Planar squeezing of a spin 4: bounds from sums of squares

How closely can a spin have both S_x = 5 and S_y = 0? The mean of (S_x − 5)² + 0.25 S_y² is that of H + 25. On the 9 states of S = 4, with [S_x, S_y] = iS_z,
H = S_x² + 0.25 S_y² − 10 S_x.
Bound the lowest eigenvalue E.

Bounds are rounded outwards (lower ones down, upper ones up). Gaps and percentages come from the printed numbers, unless stated otherwise.

A coherent state along the unit vector n has ⟨S_x²⟩ = 14 n_x² + 2, so ⟨H⟩ = 14 n_x² + 3.5 n_y² − 40 n_x + 2.5. At n = (1, 0, 0), E ≤ −23.5000. At the unrounded minimum the curvatures of ⟨H⟩/S are 3.000 and 4.750, so harmonic fluctuations would lower its −23.50000 by (√4.750 − √3.000)²/4, to −23.55004 (uncertified). With m the projection on the unrounded best n, the states m = 3 and 2 lie 3.88 and 9.50 above m = 4, and |⟨4|H|2⟩| ≈ 0.661. Mixing m ≥ 2 gives E ≤ −23.54583 and m ≥ 0 gives E ≤ −23.54609.

Berezin–Lieb. H is an integral over coherent-state projectors, which resolve the identity, of a function found by S_x → 5 n_x and S_x² → 5·5.5 n_x² − 2.5. So E is at least that function's minimum on the sphere. The function is 27.5 n_x² + 6.875 n_y² − 50 n_x − 3.125. Completing squares, E ≥ −3.125 − 25²/27.5 ≥ −25.8523.

Real squares. Adding 0.12 times the Casimir S_x² + S_y² + S_z² = 20 gives H + 2.4 = 1.12 S_x² + 0.37 S_y² + 0.12 S_z² − 10 S_x. Completing each square, E ≥ −2.4 − 5²/1.12 ≥ −24.7215. Equality would need the sharp values S_x ≈ 4.46, S_y = 0 and S_z = 0, against ΔS_y ΔS_z ≥ |⟨S_x⟩|/2 ≈ 2.23.

Complex squares are positive too, and bring in the commutators:
A = 1.2196 S_x − 4.8395, A†A = 1.48742416 S_x² − 11.8045084 S_x + 23.42076025,
B = 0.2196 S_z − 0.321 iS_y, B†B = 0.103041 S_y² + 0.04822416 S_z² − 0.0704916 S_x.
With 0.2196 times the Casimir,
H + 4.392 = 1.2196 S_x² + 0.4696 S_y² + 0.2196 S_z² − 10 S_x = A†A/1.2196 + B†B/0.2196 + r S_y² − 4.8395²/1.2196,
where r = 0.4696 − 0.321²/0.2196 ≈ 0.00038 > 0. So E ≥ −4.392 − 4.8395²/1.2196 ≥ −23.5957.

Diagonalization gives E ≤ −23.546091, which is about 0.0461 below the best coherent state's −23.50000. Gaps are shares of that 0.0461. The ground state's unrounded moments give ⟨A†A/1.2196⟩ ≈ 0.024, ⟨B†B/0.2196⟩ ≈ 0.025 and ⟨r S_y²⟩ ≈ 0.00063. The harmonic estimate is too low by 8.6%. The best sums of squares of polynomials of degree d in the spin give these bounds, beside the (uncertified) moments of their dual solutions. Each row has its own certificate, which isn't printed, so d = 1 can beat the rounded squares above.
d | operators | E ≥ | gap | ⟨S_x²⟩ | ⟨S_y²⟩ | ⟨S_z²⟩ | ⟨S_x⟩ | time
1 | 4 | −23.595127 | 106% | 15.74 | 1.36 | 2.90 | 3.97 | 20 ms
2 | 9 | −23.546092 | 0.0022% | 15.94 | 1.66 | 2.40 | 3.99 | 80 ms
exact | – | −23.546092 | – | 15.94 | 1.66 | 2.40 | 3.99 | –

For other spins, with the linear terms multiplied by S/4, the energy, that scale and each method's gap are below. The row S = 4 uses the figures above, and the others unrounded ones.
S | E ≤ | scale | Berezin–Lieb | real squares | d = 1 | d = 2
2 | −5.7644 | 0.0144 | 10192% | 3354% | 261% | ≤0.01%
4 | −23.5460 | 0.0461 | 5003% | 2550% | 106% | 0.0022%
8 | −95.1217 | 0.122 | 4109% | 2122% | 49% | ≤0.01%
16 | −382.2857 | 0.286 | 3794% | 1894% | 23% | ≤0.01%